Classical spins with Kitaev and compass terms on the checkerboard lattice, with J₁, K₁, J₂ and K₂

The infinite checkerboard lattice consists of the integer points (x, y) with x + y odd, with metric R² = x² + y². Only symmetries that also keep the grid of points with x and y both even count. Each site has a classical unit vector S in three dimensions, and each pair of class 1 has the energy J₁ S·S′ + K₁ S_γS′_γ and each pair of class 2 has the energy J₂ S·S′ + K₂(n·S)(n·S′). For the separation (x, y) from S to S′, n is the shortest integer vector along (x, y, 0), and γ is the axis on which n vanishes.

class | R² | example | pairs per site
1 | 2 | (1,0) to (0,1) | 2
2 | 4 | (−1,0) to (1,0) | 1

Bound the ground-state energy per site, E₀, for (J₁, K₁, J₂, K₂) = (−4, 3, 2, 3), (−2, −3, −3, 2), (3, −5, −2, −2) and (3, −5, 3, 3).

Decimal bounds are rounded outwards (lower ones down, upper ones up). Gaps come from the printed bounds.

The Luttinger–Tisza method relaxes |S| = 1 on every site to ⟨|S|²⟩ = 1 on average. The energy is then a quadratic form in Fourier modes, so E₀ ≥ min λ(k), where λ is the lowest eigenvalue of Λ = ½ Σ M e^(ik·r), summed over the separations r from one sublattice to another, with M the matrix of a bond S·MS′. Here k·r = ux + vy, and the sublattices are those of (0,1) and (1,0). The nonzero upper entries are
Λ(1x,1x) = Λ(1z,1z) = J₂ cos 2v
Λ(1x,2x) = Λ(1y,2y) = 2J₁ cos u cos v
Λ(1y,1y) = J₂ cos 2v + K₂ cos 2v
Λ(1z,2z) = 2J₁ cos u cos v + 2K₁ cos u cos v
Λ(2x,2x) = J₂ cos 2u + K₂ cos 2u
Λ(2y,2y) = Λ(2z,2z) = J₂ cos 2u

Symmetric points of the zone, with some exact eigenvalues, are:
k₁ = (0°, 0°): J₂ − 2J₁ − 2K₁, 2J₁ + 2K₁ + J₂, and four more
k₂ = (90°, 0°): −J₂ − K₂, −J₂ (×2), J₂ (×2), J₂ + K₂
k₃ = (90°, 90°): −J₂ − K₂ (×2), −J₂ (×4)

For (−4, 3, 2, 3), the largest singular value of M is 4 in class 1 and 5 in class 2, so term by term E₀ ≥ −2·4 − 5 = −13.
In floating point, λ = −4.6394, −5, −5 at the symmetric points. The least found is −5, at k₂ and k₃. A grid of N steps along each reciprocal period misses at most B(2π/N)²/8, where B sums bounds on Λ's second derivatives in those phases. With B = 14, the grids N = 8, 64, 8192 (refined only where needed, in interval arithmetic) each have the least λ = −5, and so prove E₀ ≥ −6.1, −5.017, −5.0001, in 10 s.
Coplanar spins with periods (2,2), (2,−2), pointing along [1,0,0] at (1,0); [0,1,0] at (0,1); [−1,0,0] at (3,0); [0,−1,0] at (2,1), have energies per site, coupling by coupling, of (0, 0, −2, −3) and E = −5. So −5.0001 ≤ E₀ ≤ −5. Relative to the size of the upper bound, the gaps were 160% (terms) and 0.0020% (Luttinger–Tisza, all from the grid and rounding).

For (−2, −3, −3, 2), the largest singular value of M is 5 in class 1 and 3 in class 2, so term by term E₀ ≥ −2·5 − 3 = −13.
Here λ = −13, −3, 1 at the symmetric points. The least found is −13, at k₁.
Parallel spins along (0,0,1) have energies (−4, −6, −3, 0) and E = −13. So E₀ = −13.

For (3, −5, −2, −2), the largest singular value of M is 3 in class 1 and 4 in class 2, so term by term E₀ ≥ −2·3 − 4 = −10.
Here λ = −9.0828, −4, 2 at the symmetric points. The least found is −9.0828, at k₁. With B = 11, the grids N = 8, 64, 8192 each have the least λ = −9.08276, and so prove E₀ ≥ −9.94, −9.097, −9.0828.
Coplanar spins with periods (2,0), (0,2), pointing along [1526,−1293,0] at (1,0); [−1293,1526,0] at (0,1), have energies (−5.91858, 0, −2, −1.16419) and E ≤ −9.0827. So −9.0828 ≤ E₀ ≤ −9.0827. The gaps were 10% (terms) and 0.0011% (Luttinger–Tisza, all from the grid and rounding).

For (3, −5, 3, 3), the largest singular value of M is 3 in class 1 and 6 in class 2, so term by term E₀ ≥ −2·3 − 6 = −12.
Here λ = −1.6847, −6, −6 at the symmetric points. The least found is −6, at k₂ and k₃. With B = 15, the grids N = 8, 64, 8192 each have the least λ = −6, and so prove E₀ ≥ −7.2, −6.019, −6.0001, in 5 s.
Coplanar spins with periods (2,2), (2,−2), pointing along [1,0,0] at (1,0); [0,1,0] at (0,1); [−1,0,0] at (3,0); [0,−1,0] at (2,1), have energies (0, 0, −3, −3) and E = −6. So −6.0001 ≤ E₀ ≤ −6. The gaps were 100% (terms) and 0.0017% (Luttinger–Tisza, all from the grid and rounding).